A Delsarte–Yudin test of the axes through an extended cyclic code of length 14 and dimension 5 over GF(5) as a ground state of 1/r² on ℝP⁵⁵

N = 3125 undirected axes in ℝ⁵⁶ act as classical particles. Two at an angle θ have the distance r = sin θ. The energy E sums 1/r² over all 4881250 pairs, and E₀ is its minimum. The candidate is the axes through the sequences of length 13 over GF(5) that obey the linear recurrence with characteristic polynomial z⁵ + 3z³ + 2z² + 4, each followed by its sum, with each symbol replaced by a vertex of a regular simplex in ℝ⁴ centred at 0 and the whole vector normalized.

Bounds are rounded outwards (lower ones down, upper ones up). Unlike other decimals, differences from a bound (also as percentages) use its printed value.

Words that differ in w places have the inner product 1 − (5/56)w. The code is linear, and listing it gives each word's partners as 156 at w = 8, 260 at w = 9, 624 at w = 10, 520 at w = 11, 1040 at w = 12, 364 at w = 13, 160 at w = 14. For axes these inner products are squared.

With t = cos²θ, a pair has f(t) = 1/(1 − t). The zonal polynomials of ℝP⁵⁵ are P₁ = (56t − 1)/55, P₂ = (1160t² − 116t + 1)/1045, P₃ = (15872t³ − 3720t² + 180t − 1)/12331, … Decimals are calculated from unrounded values, and then rounded.
t | partners n | f | P₁ | P₂ | P₃
1/3136 | 520 | 3136/3135 | −1/56 | 1133/1229312 | −7.6472×10⁻⁵
1/196 | 1040 | 196/195 | −1/77 | 421/1003618 | −1.4302×10⁻⁵
9/784 | 624 | 784/775 | −1/154 | −0.00017107 | 4.8667×10⁻⁵
81/3136 | 364 | 3136/3055 | 5/616 | −0.0011697 | 0.00011686
121/3136 | 260 | 3136/3015 | 13/616 | −0.0016735 | 0.00010695
1/16 | 160 | 16/15 | 1/22 | −1/608 | −13/394592
4/49 | 156 | 49/45 | 5/77 | −355/501809 | −0.00019962
So E/N = ½ Σ n f = 1590.6823. The candidate's structure factors S_k = 1 + Σ n P_k are S₁ = 0, S₂ = 0.57439, S₃ = 1.0097, so it's a 1-design. Any configuration's S_k are sums of squares, and for h = Σ c_k P_k,
2E/N = 3125c₀ − h(1) + Σ n (f − h) + Σ_(k≥1) c_k S_k.
A bound needs h ≤ f and c₁, c₂, … ≥ 0.

In an ideal 2-design, the 3124 partners would have Σt = 3069/56, Σt² = 6127/3248. Radau quadrature puts them at 0 and the root of 16182t − 557, that is at 0, 0.0344, with weights 1531.84, 1592.16. Let h touch f nearby. The divided differences of f at 0, 1/20, 1/20 are
order 0: 1, 20/19, 20/19
order 1: 20/19, 400/361
order 2: 400/361
Newton's products expand as
t = 1/56 + (55/56) P₁
t(t − 1/20) = 1/32480 + (11/224) P₁ + (209/232) P₂
So h = 74663/73283 + (2750/2527) P₁ + (550/551) P₂. The slack f − h = (400/361)t(t − 1/20)²/(1 − t) is nonnegative on [0, 1). Hence E₀/N ≥ (3125c₀ − h(1))/2 = (3125 × 74663/73283 − 59/19)/2, and
1590.370 ≤ E₀/N ≤ 1590.683.

These bounds differ by 0.313, which is 40% of the 0.789 saved over random positions. Of the slack, 0.1% comes from t = 1/3136, 1.9% from t = 1/196, 1.9% from t = 9/784, 1.0% from t = 81/3136, 0.2% from t = 121/3136, 0.3% from t = 1/16, 2.5% from t = 4/49 and 92.1% from S₂.

Lower degrees give 1589.89 (degree 1, contacts at 0.018).